Klein–Gordon levels of a spinless particle in the cut-off Coulomb potential, from both sides

In the continuum in three dimensions (ħ = c = 1, unit mass), (E − V)²ψ = (1 − ∇²)ψ with V = −0.4/(r + 10). Bound the lowest positive E for ℓ = 0, ℓ = 1 and ℓ = 2. Errors are relative to the binding energy 1 − E.

Bounds are rounded outwards (lower ones down, upper ones up). Errors come from the printed numbers.

In each sector, and for any φ(r), completing a square gives 1 − ∇² ≥ M = 1 + φ′ + (2ℓ + 2)φ/r − φ². A solution needs (E − V)² ≥ M somewhere, and V ≤ 0, so E ≥ inf L with L = V + √M. From above, a trial energy E < 1 is at or above the level once ⟨(E − V)²⟩ ≥ 1 + ⟨p²⟩ in some state, so any reduced radial function u gives E ≤ ⟨V⟩ + √(1 + ⟨p²⟩ − ⟨V²⟩ + ⟨V⟩²). From a simple start, and with coefficients from convex optimization, each step adds the term that does best and can be rounded and proved in interval arithmetic, with near ties going to the shorter formula. A few of the others, picked by rank, are compared with it, using unrounded and uncertified optima. The tables give L at a few radii, the lower bound's error, and the time to round and prove it. Errors are measured from the middle of a validated node count's interval.

Take ℓ = 0. As V ≥ −0.4/r, N = ½ + √(0.25 − 0.16) ≈ 0.800000 gives E ≥ N/√(N² + 0.16) ≥ 0.8944 (705%).
1. With φ = 0.1, M = 0.2/r + 0.99 and L ≥ 0.9849, tightest at r ≈ 9.9.
2. Adding r/(10 + r) removes 94% of the error. That gain would be 99.8% as large with e^(−0.1r) and 45% with r/√(25 + r²). With φ = 0.01 + 0.152r/(10 + r), M = 0.02/r + 0.9999 + 0.456/(10 + r) − 0.00304r/(10 + r) − 0.152r/(10 + r)² − 0.023104r²/(10 + r)² and L ≥ 0.98676, tightest at r ≈ 8.4.
3. Adding r/(20 + r) removes 94% of the error. That gain would be 97% as large with e^(−0.2r) and 44% with 1/(2 + r). With φ = 0.002 + 0.186r/(10 + r) − 0.0287r/(20 + r), φ′ + 2φ/r = 0.004/r + 0.372(15 + r)/(10 + r)² − 0.0574(30 + r)/(20 + r)² and L ≥ 0.9868701, tightest at r ≈ 5.2 and 19.
4. Adding r/√(25 + r²) removes 84% of the error. That gain would be 93% as large with 1/(5 + r) and 53% with r/(2500 + r²). With φ = 0.0011 + 0.1735r/(10 + r) − 0.01756r/(20 + r) + 0.003764r/√(25 + r²), φ′ + 2φ/r = 0.0022/r + 0.347(15 + r)/(10 + r)² − 0.03512(30 + r)/(20 + r)² + 0.003764(75 + 2r²)/(25 + r²)^(3/2) and L ≥ 0.9868764, tightest at r ≈ 9.5 and 22.
A node count gives 0.98687762 < E < 0.98687763.
step | L(3) | L(7.3) | L(13) | L(22) | L(40) | error | time
1 | 0.9972 | 0.9855 | 0.9853 | 0.9870 | 0.9895 | 15% | 10 ms
2 | 0.98757 | 0.98678 | 0.98681 | 0.98689 | 0.98692 | 0.90% | 60 ms
3 | 0.9869135 | 0.9868743 | 0.9868740 | 0.9868711 | 0.9869029 | 0.057% | 0.1 s
4 | 0.9868768 | 0.9868771 | 0.9868768 | 0.9868765 | 0.9868815 | 0.0093% | 0.3 s
u = r e^(−0.095r) has ⟨p²⟩ = 0.009025, ⟨V⟩ ≈ −0.017349 and ⟨V²⟩ ≈ 0.000334, so the root is about 1.004486 and E ≤ 0.98714 (2.0%). u = r e^(−0.124√(r² + 100)) has ⟨p²⟩ ≈ 0.00925050, ⟨V⟩ ≈ −0.01771930 and ⟨V²⟩ ≈ 0.00034025, so the root is about 1.00460152 and E ≤ 0.9868823 (0.036%). The Schrödinger level, near 0.9869011 with its rest mass, is too high by about 0.18%.

Take ℓ = 1. As V ≥ −0.4/r, N = ½ + √(2.25 − 0.16) ≈ 1.94568 gives E ≥ N/√(N² + 0.16) ≥ 0.9795 (163%).
1. With φ = 0.09, M = 0.36/r + 0.9919 and L ≥ 0.9916, tightest at r ≈ 20.
2. Adding 1/(10 + r) removes 98% of the error. That gain would be 94% as large with r/√(400 + r²). With φ = 0.12465 − 1.2/(10 + r), M = 0.4986/r + 0.9844623775 − 4.8/(r(10 + r)) + 0.29916/(10 + r) − 0.24/(10 + r)² and L ≥ 0.9922, tightest at r ≈ 21 and ∞.
3. Adding r/(20 + r) removes 95% of the error. That gain would be 95% as large with 1/(50 + r). With φ = 0.131 − 1.2983/(10 + r) − 0.006613r/(20 + r), φ′ + 4φ/r = 0.524/r − 1.2983(40 + 3r)/(r(10 + r)²) − 0.026452(25 + r)/(20 + r)² and L ≥ 0.99220959, tightest at r ≈ 13 and 32.
A node count gives 0.992210084 < E < 0.992210085.
step | L(8) | L(16) | L(25) | L(38) | L(60) | error | time
1 | 0.99606 | 0.99179 | 0.99172 | 0.99235 | 0.99324 | 7.8% | 20 ms
2 | 0.992338 | 0.992205 | 0.992201 | 0.992207 | 0.992211 | 0.13% | 90 ms
3 | 0.99221494 | 0.99220973 | 0.99220973 | 0.99220972 | 0.99221143 | 0.0063% | 0.2 s
u = r² e^(−0.089r) has ⟨p²⟩ = 0.007921, ⟨V⟩ ≈ −0.0116648 and ⟨V²⟩ ≈ 0.0001511, so the root is about 1.0039452 and E ≤ 0.992281 (0.91%). u = r² e^(−0.102√(r² + 144)) has ⟨p²⟩ ≈ 0.00810655, ⟨V⟩ ≈ −0.01182463 and ⟨V²⟩ ≈ 0.00015273, so the root is about 1.00403867 and E ≤ 0.9922141 (0.052%).

Take ℓ = 2. As V ≥ −0.4/r, N = ½ + √(6.25 − 0.16) ≈ 2.96779 gives E ≥ N/√(N² + 0.16) ≥ 0.99103 (79%).
1. With φ = 0.08, M = 0.48/r + 0.9936 and L ≥ 0.99476, tightest at r ≈ 34.
2. Adding 1/(10 + r) removes 99.6% of the error. That gain would be 97% as large with r/(100 + r²). With φ = 0.099963 − 0.985/(10 + r), M = 0.599778/r + 0.990007398631 − 5.91/(r(10 + r)) + 0.19692711/(10 + r) + 0.014775/(10 + r)² and L ≥ 0.99499107, tightest at r ≈ 35 and ∞.
3. Adding r/(20 + r) removes 97% of the error. That gain would be 98% as large with r/(25 + r²). With φ = 0.10154 − 1.0111/(10 + r) − 0.0016053r/(20 + r), φ′ + 6φ/r = 0.60924/r − 5.0555(12 + r)/(r(10 + r)²) − 0.0032106(70 + 3r)/(20 + r)² and L ≥ 0.994992006, tightest at r ≈ 22 and 49.
A node count gives 0.9949920387 < E < 0.9949920388.
step | L(20) | L(28) | L(41) | L(58) | L(80) | error | time
1 | 0.99543 | 0.99483 | 0.99481 | 0.99506 | 0.99536 | 4.6% | 20 ms
2 | 0.99499546 | 0.99499149 | 0.99499121 | 0.99499182 | 0.99499224 | 0.019% | 0.1 s
3 | 0.994992023 | 0.994992023 | 0.994992013 | 0.994992017 | 0.994992107 | 0.00065% | 0.2 s
u = r³ e^(−0.08r) has ⟨p²⟩ = 4/625 = 0.0064, ⟨V⟩ ≈ −0.0081784798 and ⟨V²⟩ ≈ 0.0000737421, so the root is about 1.0031914799 and E ≤ 0.995014 (0.44%). u = r^3.55 e^(−0.0944r) has ⟨p²⟩ ≈ 0.006399060, ⟨V⟩ ≈ −0.008199054 and ⟨V²⟩ ≈ 0.000073076, so the root is about 1.003191511 and E ≤ 0.99499246 (0.0084%).

Without the node counts, the best bounds above put the steps from one of these levels to the next between 0.005327 and 0.005338, and between 0.0027779 and 0.0027829.